Delsarte–Yudin bounds for 32 particles on the sphere S⁵ with the flat-topped repulsion exp(−(r/1.2)⁸)

N = 32 classical particles lie on the unit sphere in ℝ⁶, and r is the chord between two. The energy E sums exp(−(r/1.2)⁸) over all 496 pairs, and E₀ is its minimum. Particles may coincide.

Bounds are rounded outwards (lower ones down, upper ones up). Gaps and the slack on the trial come from the printed bounds, and shares of the slack are rounded so that they add up.

Write exp(−(r/1.2)⁸) as f(t), with t = x·y = 1 − r²/2. The zonal polynomials of S⁵ are P₁ = t, P₂ = (6t² − 1)/5, P₃ = (8t³ − 3t)/5, P₄ = (80t⁴ − 48t² + 3)/35, P₅ = (24t⁵ − 20t³ + 3t)/7, … By the addition theorem, each structure factor S_k = 1 + (1/16) Σ_pairs P_k(t) is a sum of squares. For h = Σ c_k P_k,
E = 512 c₀ − 16 h(1) + Σ_pairs (f − h) + 16 Σ_(k≥1) c_k S_k,
so E₀ ≥ 512 c₀ − 16 h(1) if h ≤ f and c₁, c₂, … ≥ 0. Numerically f = 0.236 + 0.702 P₁ + 0.671 P₂ − 0.110 P₃ − 0.695 P₄ − 0.316 P₅ + 0.385 P₆ + … The negative P₃ term rules out h = f.

Linear programs find h, and interval arithmetic proves h ≤ f. The dual optimum (uncertified) gives a particle w partners at each contact point t, and its first negative S_k shows the least degree worth trying next.
degree | t (w) with w ≥ 0.01 | f(t) | lower bound | next S_k ≤ −0.002 (k ≤ 14) | seconds
1 | −0.032 (31) | 0.015 | 7.2 | S₂ = −5.2 | 0.07
2 | −1 (3.1), 0.036 (26.7), 1 (1.2) | <10⁻¹², 0.04, 1 | 35.88 | S₃ = −1.5 | 0.04
3 | −1 (2.7), 0 (26.7), 1 (1.7) | <10⁻¹², 0.024, 1 | 36.99 | – | 0.08

The best of 300 descents puts the particles on 12 sites, to within r = 0.02: 8 sites holding 3 and 4 sites holding 2. Pairs of sites lie at t = −0.999 (×6), −0.024 (×6), −0.012 (×16), −0.0004 (×12), 0.001 (×4), 0.013 (×16), 0.026 (×6). Its S_k start 0.055, 0.050, 0.18, 7.6, 0.12, 4.1. Its verified energy gives 36.99 ≤ E₀ ≤ 38.08. Relative to the upper bound, the gap is 81% at degree 1, 5.8% at 2 and 2.9% at 3.

A short certificate is exactly
h = 0.1034 + 0.413 P₁ + 0.396 P₂ + 0.087 P₃,
with h ≤ f proved on 16 subintervals. It has h(1) = 0.9994 against f(1) = 1, so E₀ ≥ 36.95. Its slack on the trial is 1.13. From unrounded values, the S_k supply 82.8% of that, including S₁ (32.4%), S₂ (28.0%) and S₃ (22.4%). The table shares out the rest, assigning the trial's pairs to the nearest local minimum of f − h.
t | P₁, P₂, P₃ | f | h | pairs | share of slack
−1 | −1, 1, −1 | <10⁻¹² | −0.0006 | 42 | 2.9%
0.0001 | 0.0001, −0.2, −6×10⁻⁵ | 0.0242 | 0.0242 | 426 | 12.8%
1 | 1, 1, 1 | 1.0000 | 0.9994 | 28 | 1.5%

The same h gives E₀ ≥ 0.0517N² − 0.4997N for every N.
N | lower | trial's sites × occupancy | upper
30 | 31.53 | 6×3 + 6×2 | 32.83
31 | 34.19 | 7×3 + 5×2 | 35.40
32 | 36.95 | 8×3 + 4×2 | 38.08
33 | 39.811 | 9×3 + 3×2 | 40.781
34 | 42.77 | 1×4 + 8×3 + 3×2 | 44.30

Must particles come close? If all pairs have r ≥ r₀, h ≤ f is only needed there, and degree 14 gives E ≥ 37.25 for r₀ = 0.1, E ≥ 38.03 for r₀ = 0.2 and E ≥ 39.43 for r₀ = 0.3. The last exceeds the upper bound, so every ground state has a pair with r < 0.3.